Grand potential of free fermions on the kagome lattice with two types of bond at T = 1/2

The infinite kagome lattice has sites A, B and C in each cell (r₁,r₂). With a bare letter meaning cell 0, the bonds of type 1 are the translates of A–B, A–C and B–C; those of type 2 are the translates of A–B(−1,0), A–C(0,−1) and B–C(1,−1). Spinless fermions hop with the one-particle matrix h, whose elements are −1 on type 1 and −2 on type 2, at zero chemical potential. With Boltzmann's constant 1, bound W = −T ln 2 − Ω, where Ω is the grand potential per site.

Bounds are rounded outwards (lower ones down, upper ones up), and the gaps between them come from the printed numbers.

Over h's eigenvalues ε, Ω = ⟨ε⟩/2 − T⟨ln 2cosh(ε/2T)⟩. So W is the mean of g(x) = (1/2) ln cosh(√x) over the spectrum of x = h². As a sum of T ln(1 + x/ν²) over Matsubara frequencies ν, g has derivatives of alternating sign. The largest absolute row sum of h is 6, so x ≤ 36.

Summing the squares in a row of hᵏ gives the diagonal of h²ᵏ.
h²: 2×2² + 2×1² = 10; h⁴: 10² + 2×4² + 8×2² + 2×1² = 166; h⁶: 2×32² + 2×19² + 18² + 10×6² + 6×4² + 6×2² = 3574; h⁸: 166² + 2×112² + 2×61² + 4×58² + 4×54² + 2×28² + 4×24² + 2×20² + 4×12² + 4×8² + 16×4² = 90966.

For k = 0, 1, …, the moments mₖ = ⟨xᵏ⟩ begin 1, 10, 166, 3574, 90966, 2551350, 75672406, 2323233846. The means of (36 − x)xᵏ begin 26, 194, 2402, 37698, 723426, 16176194.

A Gauss, Radau or Lobatto rule replaces the spectrum by a few weighted nodes with the same moments up to order K, fixing none, one or both ends of x's range as nodes. The others are the roots of a polynomial that is orthogonal under the weight which vanishes at those ends. The rule integrates a Hermite interpolant of g, whose remainder has one sign, so rules with a node at 0 give lower bounds and the others upper bounds.
K = 1: Lobatto gives (13/18) g(0) + (5/18) g(36), so W ≥ 0.737.
   Gauss gives g(10), so W ≤ 1.236.
K = 2: Radau gives (33/83) g(0) + (50/83) g(83/5), so W ≥ 1.018.
   Radau gives (338/371) g(97/13) + (33/371) g(36) ≈ 0.9305 + 0.2360, so W ≤ 1.167.
K = 3: Lobatto gives 0.2870 g(0) + 0.6634 g(1201/97) + (341/6873) g(36) ≈ 0 + 0.9375 + 0.1316, so W ≥ 1.069.
   Gauss, from the roots of x² − 29x + 124, gives 0.7423 g((29 − √345)/2) + 0.25773 g((29 + √345)/2) ≈ 0.5940 + 0.5392, so W ≤ 1.134.
K = 4: Radau, from the roots of 1023x² − 39547x + 290860, gives 0.2242 g(0) + 0.6522 g(9.880) + 0.12357 g(28.778) ≈ 0 + 0.7996 + 0.2886, so W ≥ 1.088.
   Radau, from the roots of 1551x² − 32135x + 96488, gives 0.57513 g(3.643) + 0.39054 g(17.08) + 0.034330 g(36) ≈ 0.356 + 0.672 + 0.091, so W ≤ 1.119.
K = 5: Lobatto, from the roots of 12061x² − 389016x + 2472891, gives 0.1999 g(0) + 0.6142 g(8.708) + 0.163798 g(23.5465) + 0.02208 g(36) ≈ 0 + 0.6942 + 0.3406 + 0.0586, so W ≥ 1.093.
   Gauss, from the roots of 627x³ − 28281x² + 295502x − 501272, gives 0.3963 g(2.098) + 0.51330 g(12.485) + 0.090431 g(30.523) ≈ 0.1603 + 0.7292 + 0.2185, so W ≤ 1.108.
K = 6: Radau, from the roots of 814567x³ − 46453182x² + 759343651x − 3412527532, gives 0.1814 g(0) + 0.5252 g(7.435) + 0.22895 g(17.629) + 0.06442 g(31.96) ≈ 0 + 0.5351 + 0.4013 + 0.1598, so W ≥ 1.0962.
   Radau, from the roots of 2224573x³ − 85615422x² + 743354353x − 862478992, gives 0.3164 g(1.368) + 0.551663 g(10.7446) + 0.115452 g(26.3735) + 0.016525 g(36) ≈ 0.08994 + 0.71335 + 0.25644 + 0.04385, so W ≤ 1.1036.

Gaps are relative to the last row's midpoint, W ≈ 1.10, and some odd K are skipped.
K | W ≥ | W ≤ | gap/W
6 | 1.0962 | 1.1036 | 0.67%
7 | 1.0976 | 1.1015 | 0.35%
8 | 1.0987 | 1.1008 | 0.19%
10 | 1.09962 | 1.10020 | 0.053%
12 | 1.09982 | 1.10000 | 0.016%
14 | 1.099878 | 1.099932 | 0.0049%
16 | 1.099900 | 1.099917 | 0.0015%
18 | 1.0999064 | 1.0999116 | 0.00047%
20 | 1.0999080 | 1.0999098 | 0.00016%
These rules and 20 exact moments took 0.2 s. The high-temperature series begins 5/2 − 83/12 + 1787/45 − 257737/840 ≈ −271.5, with growing terms. Over a range of T, K = 8 gives:
T | W ≥ | W ≤
2 | 0.543593 | 0.543594
1 | 0.848493 | 0.848535
1/2 | 1.0987 | 1.1008
1/4 | 1.243 | 1.256
1/8 | 1.317 | 1.341

The derivatives of ½√x tanh(√x/2T) and of √x alternate too. At K = 20, the first gives the energy −1.386456 ≤ ⟨H − μN⟩ ≤ −1.386438 per site, hence for the entropy s = (⟨H − μN⟩ − Ω)/T, 0.120051 ≤ s ≤ 0.120091. The second gives −1.4190 ≤ Ω ≤ −1.4125 at T = 0.